A one-dimensional complex A₃B₂ with contact forces

The real line holds three bosons A of mass 5 and charge −1 and two bosons B of mass 2 and charge 1. H = Σpᵢ²/2mᵢ + Σgᵢⱼδ(xᵢ − xⱼ) over ten pairs (ħ = 1), with the charges' products g(AA) = 1, g(AB) = −1 and g(BB) = 1. Is A₃B₂ stable, and where is the bottom E of its spectrum?

Decimal bounds are rounded outwards (lower ones down, upper ones up). Percentages come from the printed bounds.

A pair of reduced mass μ has the cusp exp(−κ|x|), with κ = −μg: κ(AA) = −1 × 5/2 = −5/2, κ(AB) = 1 × 10/7 = 10/7 and κ(BB) = −1 × 1 = −1. So AB is bound at −½ × 10/7 × 1 = −5/7.

Hall–Post: the internal kinetic energy is the sum of the pairs' relative ones with weights (mᵢ + mⱼ)/19, and each weight divides that pair's energy. Dropping the AA and BB repulsion leaves E ≥ −6 × (5/7)/(7/19) = −570/49 ≥ −11.6327.

Barta: E is at least the least Hψ/ψ of any positive ψ. The product ψ of the ten cusps cancels every δ, and decays in each gap at the rate a = Σκ of the pairs spanning it. With vᵢ = −∂ᵢ ln ψ/mᵢ, the six orderings up to reflection have
ordering | a | v | Hψ/ψ = −Σ½mv²
AAABB | −15/7, 5/7, 60/7, 23/7 | 3/7, −4/7, −11/7, 37/14, 23/14 | −45/98 − 40/49 − 605/98 − 1369/196 − 529/196 = −1679/98
AABAB | −15/7, 5/7, −12/7, 23/7 | 3/7, −4/7, 17/14, −1, 23/14 | −45/98 − 40/49 − 289/196 − 5/2 − 529/196 = −779/98
AABBA | −15/7, 5/7, −12/7, −15/7 | 3/7, −4/7, 17/14, 3/14, −3/7 | −45/98 − 40/49 − 289/196 − 9/196 − 45/98 = −319/98
ABAAB | −15/7, −12/7, −12/7, 23/7 | 3/7, −3/14, 0, −1, 23/14 | −45/98 − 9/196 − 5/2 − 529/196 = −559/98
ABABA | −15/7, −12/7, −12/7, −15/7 | 3/7, −3/14, 0, 3/14, −3/7 | −45/98 − 9/196 − 9/196 − 45/98 = −99/98
BAAAB | 23/7, −12/7, −12/7, 23/7 | −23/14, 1, 0, −1, 23/14 | −529/196 − 5/2 − 5/2 − 529/196 = −1019/98
The least value, in AAABB, proves E ≥ −1679/98 ≥ −17.1327. The rate between A and A₂B₂ is −15/7, so ψ is not normalizable and is no trial state.

The v need not be a gradient. Squaring ∂ᵢ + mᵢvᵢ proves E ≥ −max Σ½mv² whenever the separation speeds of two neighbours, before and after their exchange, add up to at least −2g: −2 for AA, 2 for AB and −2 for BB. The optimum rounds to this, with v reversed and negated in mirror images.
ordering | v | Σ½mv²
AAABB | 0, 0, −0.74, 1.43, 0.43 | 3.5988
AABAB | 0, −0.84, 0.36, 0.19, 1.29 | 3.64795
AABBA | 0, −0.87, 0.76, −0.24, 0.66 | 3.61645
ABAAB | −0.6, −0.19, 0.61, −0.39, 1.16 | 3.5922
ABABA | −0.82, −0.37, 0, 0.37, 0.82 | 3.6358
BAAAB | −1.14, 0.45, 0, −0.45, 1.14 | 3.6117
In ABAAB, for instance, AB has 0.41 + 1.59 = 2 with BAAAB, BA has 0.8 + 1.2 = 2 with AABAB, AA has 2 × (−1) = −2 and AB has 1.55 + 0.45 = 2 with ABABA. Hence E ≥ −3.64795.

For an upper bound, let the rate in a gap depend freely on the two groups that it separates: a = 1.4 for A–A₂B₂, 2.6 for B–A₃B, 3.6 for A₂–AB₂, 1.6 for AB–A₂B and 6.6 for B₂–A₃.
ordering | probability | v | Σ½mv² | contacts Σga
AAABB | 0.0301 | −0.28, −0.44, −0.6, 2, 1.3 | 7.270 | 1.4 + 3.6 − 6.6 + 2.6 = 1
AABAB | 0.1243 | −0.28, −0.44, 1, −0.2, 1.3 | 3.470 | 1.4 − 3.6 − 1.6 − 2.6 = −6.4
AABBA | 0.2309 | −0.28, −0.44, 1, 0.1, 0.28 | 1.886 | 1.4 − 3.6 + 1.6 − 1.4 = −2
ABAAB | 0.2797 | −0.28, −0.1, 0, −0.2, 1.3 | 1.996 | −1.4 − 1.6 + 1.6 − 2.6 = −4
ABABA | 0.2597 | −0.28, −0.1, 0, 0.1, 0.28 | 0.4120 | −1.4 − 1.6 − 1.6 − 1.4 = −6
BAAAB | 0.0753 | −1.3, 0.2, 0, −0.2, 1.3 | 3.580 | −2.6 + 1.6 + 1.6 − 2.6 = −2
The unrounded entries give E ≤ −2.0341, and sums of 3, 8 and 24 such functions, with identical particles told apart and then symmetrized, give −2.2673, −2.3264 and −2.3890 (8.5 s).

Against E ≤ −2.3890, relative gaps are 387% for Hall–Post, 617% for Barta and 51% for the unrounded v, whose bound is −3.6141 (70 ms). Dropping the AA repulsion lowers that to −5.127. Dropping the BB repulsion lowers that to −4.492.

The same bound on the fragments gives thresholds of at least −2.4244 for A + A₂B₂, at least −2.2191 for AB + A₂B, at least −2.1329 for B + A₃B, at least −1.1195 for A₂ + AB₂ and 0 for B₂ + A₃. The upper bound is not below the value for A + A₂B₂, so stability is left open.